15 bosons on Haldane's sphere at 2l = 7 with gate-screened repulsion

N = 15 bosons share the 8 orbitals of one Landau level on a sphere, a finite shell with l = 7/2. That is one flux quantum below the value 2l = (2/3) N − 2 of the Read–Rezayi ν = 3/2 state. With n_m the number of pairs of angular momentum 2l − m (m even), and Haldane's pseudopotentials V_m as coefficients,
H = 0.9025 n₀ + 0.3062 n₂ + 0.2235 n₄ + 0.1955 n₆.
These are the rounded values for 1/r − 1/√(r² + 100) (in units of e²/εℓ) in the n = 0 Landau level, with r the chord in magnetic lengths ℓ and radius √(7/2). There is no neutralizing background. Bound the ground-state energy E.

Bounds are rounded outwards (lower ones down, upper ones up), and the certificate's constant down. Gaps come from the printed numbers.

The 4 numbers n_m ≥ 0 sum to 105. Spread evenly over the pair states they give 55.58, the mean energy of all 170,544 states. The occupations 40008003 of the L_z orbitals give E ≤ 45.71. An unrestricted condensate (30 ms) gives E ≤ 47.35. The best vector in 4,672 occupation states (0.1 s) gives E ≤ 43.13. Gaps to the best upper bound are given as shares of the 12.45 gained below that mean.

Minimizing ⟨H⟩ over mean n_m, under conditions that every state obeys, bounds E from below. The rank-k density multipole has the square G_k = 15 + 2 Σ R_k(m) n_m ≥ 0, where the 6j symbol in R_k(m) = 8(−1)^m{7/2 7/2 7−m; 7/2 7/2 k} makes it a polynomial in x = (7 − m)(8 − m)/31.5 − 1: R₁ = x, R₂ = (63 x² + 2 x − 21)/40.
With G₁ alone, the minimum 31.78 has n₂ = 805/8 and n₄ = 4.375, where R₁ ≈ −0.048, −0.619 and G₁ = 0. Dually, with rounded multipliers, every V_m ≥ 0.3130 + 0.1447 R₁, and Σ R_k n_m ≥ −7.5, so E ≥ 105·0.3130 − 7.5·0.1447 ≥ 31.77.
With G₁ and G₂ alone, the minimum 41.52 has n₀ ≈ 19.63, n₂ ≈ 64.33 and n₆ = 505/24, where R₂ ≈ 0.467, −0.524, 0.810 and G₁ = G₂ = 0. Dually, again with rounded multipliers, every V_m ≥ 0.4439 + 0.4567 R₁ + 0.2214 R₂, so E ≥ 105·0.4439 − 7.5·0.6781 ≥ 41.52.
With G₁, …, G₃ alone, the minimum 41.67 has n₀ ≈ 20.00, n₂ ≈ 62.58, n₄ ≈ 2.88 and n₆ = 625/32, where R₃ ≈ 0.212, −0.013, 0.403, −0.619 and G₁ = G₂ = G₃ = 0.
Each row gives the bound, and the multipole that its minimum violates most, both from unrounded n_m.
conditions | E ≥ | gap | worst multipole | time
G_k, k ≤ 1 | 31.78 | 91% | G₂ = −90 | <1 ms
G_k, k ≤ 2 | 41.52 | 13% | G₃ = −4.4 | <1 ms
G_k, k ≤ 3 | 41.67 | 12% | all ≥ 0 | <1 ms
Onsager's choice, subtracting the potential's own multipole expansion, gives 39.78 (gap 27%).

A rounded certificate for the full linear program subtracts
0.213 G₁ + 0.116 G₂ + 0.034 G₃
from H, leaving the constant −5.44500 and pair energies ≥ 0.44847. So E ≥ 105·0.44847 − 5.44500 ≥ 41.64. The best trial state's excess of 1.49 over that sits, by unrounded values, in G₃ (47%), G₂ (43%) and G₁ (8%), with the other 2% in smaller terms. The unrounded certificate, which isn't printed, proves the stronger 41.67.

In all, 41.67 ≤ E ≤ 43.13, with the lower bound from the unrounded certificate.

The mean n_m at each optimum, and the structure factor from all the unrounded n_m (uncertified):
m | x | spread evenly | linear program | best trial
0 | 0.78 | 43.75 | 20.00 | 23.19
2 | −0.05 | 32.08 | 62.58 | 51.82
4 | −0.62 | 20.42 | 2.88 | 16.66
6 | −0.94 | 8.75 | 19.53 | 13.33
G_k/15 for k = 1, …, 7, linear program: 0, 0, 0, 5.69, 3.94, 1.37, 3.24.
Best trial: 0.04, 0.37, 1.36, 3.98, 3.44, 2.41, 2.97.

Adding ⟨H⟩ ≤ 43.13 and extremizing each quantity proves that every ground state has 20.00 ≤ ⟨n₀⟩ ≤ 23.61, 45.61 ≤ ⟨n₂⟩ ≤ 63.23, 35.45 ≤ ⟨G₄⟩ ≤ 87.55 and G₁ ≤ 6.83. As L(L + 1) = 15.75 G₁, its angular momentum is L ≤ 19/2, out of a possible 105/2.